Weighted clusters for the spin-1 bilinear-biquadratic model on the stacked ruby lattice, J = (1, 1, 1), b = −1

Spins 1 sit on the infinite stacked ruby lattice (identical layers directly above each other). Its 3D cell has six sites (A1 to A6), and A4(0,1,0) is A4 shifted by (0,1,0) cells. Each cell's 18 bonds form three symmetry classes:
class 1, J₁ = 1: A1–A3, A1–A6, A2–A4, A2–A5, A3–A6, A4–A5 (in a layer, making triangles)
class 2, J₂ = 1: A1–A2, A1–A4(0,1,0), A2–A3(−1,0,0), A3–A5(0,1,0), A4–A6(−1,0,0), A5–A6 (in a layer, making hexagons)
class 3, J₃ = 1: A1–A1(0,0,1), A2–A2(0,0,1), A3–A3(0,0,1), A4–A4(0,0,1), A5–A5(0,0,1), A6–A6(0,0,1) (between layers, making chains)
H = Σ J [Sᵢ·Sⱼ + b (Sᵢ·Sⱼ)²] counts each bond once, with b = −1 and ħ = 1. Bound the ground-state energy per site, e.

Bounds are rounded outwards (lower ones down, upper ones up). Gaps and percentages come from the printed numbers.

Let c₁, c₂, c₃ be the means of ⟨S·S⟩ over each class and q₁, q₂, q₃ those of ⟨(S·S)²⟩ over each class. Then e = c₁ + c₂ + c₃ − q₁ − q₂ − q₃. One bond has S·S = −2, −1, 1 at total spin 0, 1, 2, with levels −6, −2, 0. Term by term, e ≥ −3 × 6 = −18.0000.

Any state bounds e from above. These repeat a unit along the given cell vectors, perhaps with commuting or disjoint gates on top, so that interval arithmetic can evaluate them on the infinite lattice.
optimized unit | repeated by | e ≤
twelve unentangled spins | (1,0,0) (0,1,1) (0,0,2) | −8 + 10⁻⁶
one 10-site and one 2-site cluster | (1,0,0) (0,1,1) (0,0,2) | −8.3901
one 10-site and one 2-site cluster joined by four 3-site gates | (1,0,0) (0,1,1) (0,0,2) | −8.5881

For Anderson's cluster bound, spread one cell's total couplings, 6 for c₁, 6 for c₂, 6 for c₃, −6 for q₁, −6 for q₂ and −6 for q₃, over the matching terms in a cluster, to make an operator W. Averaged over its symmetry copies, ⟨W⟩ = 6e in the ground state, so e ≥ λ/6 for its lowest eigenvalue λ. The weights can be tuned, and other terms added with weights that cancel over equivalent places, since neither changes that average. These are five of 25 clusters tried with tuned weights, each the best trade-off of bound and simplicity in its size range, except IV, picked as a weaker contrast:
I, A1 with five of its six neighbours: A1, A6, A3, A4(0,1,0), A1(0,0,1), A1(0,0,−1)
II, A1 with its six neighbours: A1, A3, A6, A1(0,0,1), A1(0,0,−1), A2, A4(0,1,0)
III, A1 with its six neighbours and one further site: A1, A6, A3, A4(0,1,0), A2, A1(0,0,1), A1(0,0,−1), A5
IV, a square with four of its 16 neighbours: A1, A2, A2(0,0,1), A1(0,0,1), A5, A6, A5(0,0,1), A6(0,0,1)
V, A1 with its six neighbours and three further sites: A1, A2, A4(0,1,0), A3(−1,0,0), A6(−1,1,0), A5(−1,1,0), A3, A6, A1(0,0,1), A1(0,0,−1)

The table has certified lower bounds on e, with the number of free weights in brackets. The gap is from a row's best bound to the best trial state's energy, relative to 4.5881, that state's depth below the infinite-temperature energy −4.
cluster | sites | bonds by class | equal weights | tuned weights | added pair terms | added four-site terms | gap | seconds
I | 6 | 3+1+2 | −11.0260 | −10.1313 (4) | −10.1313 (6) | −10.1313 (9) | 34% | 0.2
II | 7 | 3+2+2 | −10.1943 | −9.4389 (2) | none free | none free | 19% | 0.3
III | 8 | 4+3+2 | −10.2744 | −9.4387 (10) | −9.3905 (22) | −9.3718 (56) | 17% | 3
IV | 8 | 4+4+4 | −11.2524 | none free | none free | none free | 58% | <0.1
V | 10 | 3+6+2 | −10.7994 | −9.4255 (6) | −9.3561 (14) | not run | 17% | 10
On V, tuned weights close 62% of the gap from −10.7994 and added pair terms 3.1%. The 7 sites of II beat the 8 of IV by 1.8135.

Number the sites of II from 1 to 7. Each row's terms share its weight evenly.
for | terms | equal weight | mean in a ground state of that W | tuned weight
c₁ | 1–2, 1–3 | 4 | −0.013 | 3.56
c₁ | 2–3 | 2 | −1.968 | 2.44
c₂ | 1–6, 1–7 | 6 | −1.183 | 6
c₃ | 1–4, 1–5 | 6 | −1.183 | 6
q₁ | 1–2, 1–3 | −4 | 1.477 | −6.27
q₁ | 2–3 | −2 | 3.968 | 0.27
q₂ | 1–6, 1–7 | −6 | 2.428 | −6
q₃ | 1–4, 1–5 | −6 | 2.428 | −6
Equal weights let q₁ be 1.477 on 1–2 but 3.968 on the equivalent 2–3. Tuning gives these two terms the weights −3.1 and 0.27, and both means become 1.827 in a mixture of the tuned W's lowest states. For total Sᶻ = 1, 2, 3, 4, 5, W's lowest levels are −56.6434, −56.6434, −56.6434, −56.6310, −56.6273, and no other sector goes below the least of them. With these rounded weights, interval Cholesky factorization proves W ≥ −56.6434, so e ≥ −9.4406. The table's −9.4389 comes from a separate certificate, with the weights tuned to seven decimals.

The best lower bound is the table's entry for V with added pair terms, whose certificate isn't printed. So −9.3561 ≤ e ≤ −8.5881, which is 0.5881 to 1.3561 below the unentangled state's −8.
uncertified mean | optimum of cluster V | best trial state | difference × coefficient in e
c₁ | −0.5550 | −0.4061 | 0.1489
c₂ | −1.1413 | −1.0746 | 0.0667
c₃ | −1.1578 | −1.0380 | 0.1198
q₁ | 1.8160 | 1.7566 | 0.0594
q₂ | 2.3495 | 2.1804 | 0.1691
q₃ | 2.3365 | 2.1325 | 0.2040
The last column adds up to 0.7679, which differs from cluster V's gap of 0.7680 owing to rounding.

Retuning cluster III, without added terms, at other values of b gives these bounds, beside some of its uncertified means:
b | e ≥ | q₁ | q₂ | q₃
−1.75 | −14.4107 | 1.90 | 2.39 | 2.39
−1.5 | −12.7446 | 1.87 | 2.39 | 2.39
−1.25 | −11.0866 | 1.85 | 2.38 | 2.38
−0.75 | −7.8037 | 1.79 | 2.36 | 2.36
−0.5 | −6.1864 | 1.75 | 2.34 | 2.34
0 | −3.0406 | 1.63 | 2.24 | 2.24
Used as a trial state at another b, the original ground state has energy e + (q₁ + q₂ + q₃)(b + 1), which can't be below that row's bound. Since e ≤ −8.5881, b = 0 gives q₁ + q₂ + q₃ ≥ (−3.0406 + 8.5881)/1 ≥ 5.547 and b = −1.75 gives q₁ + q₂ + q₃ ≤ (−14.4107 + 8.5881)/(−0.75) ≤ 7.764.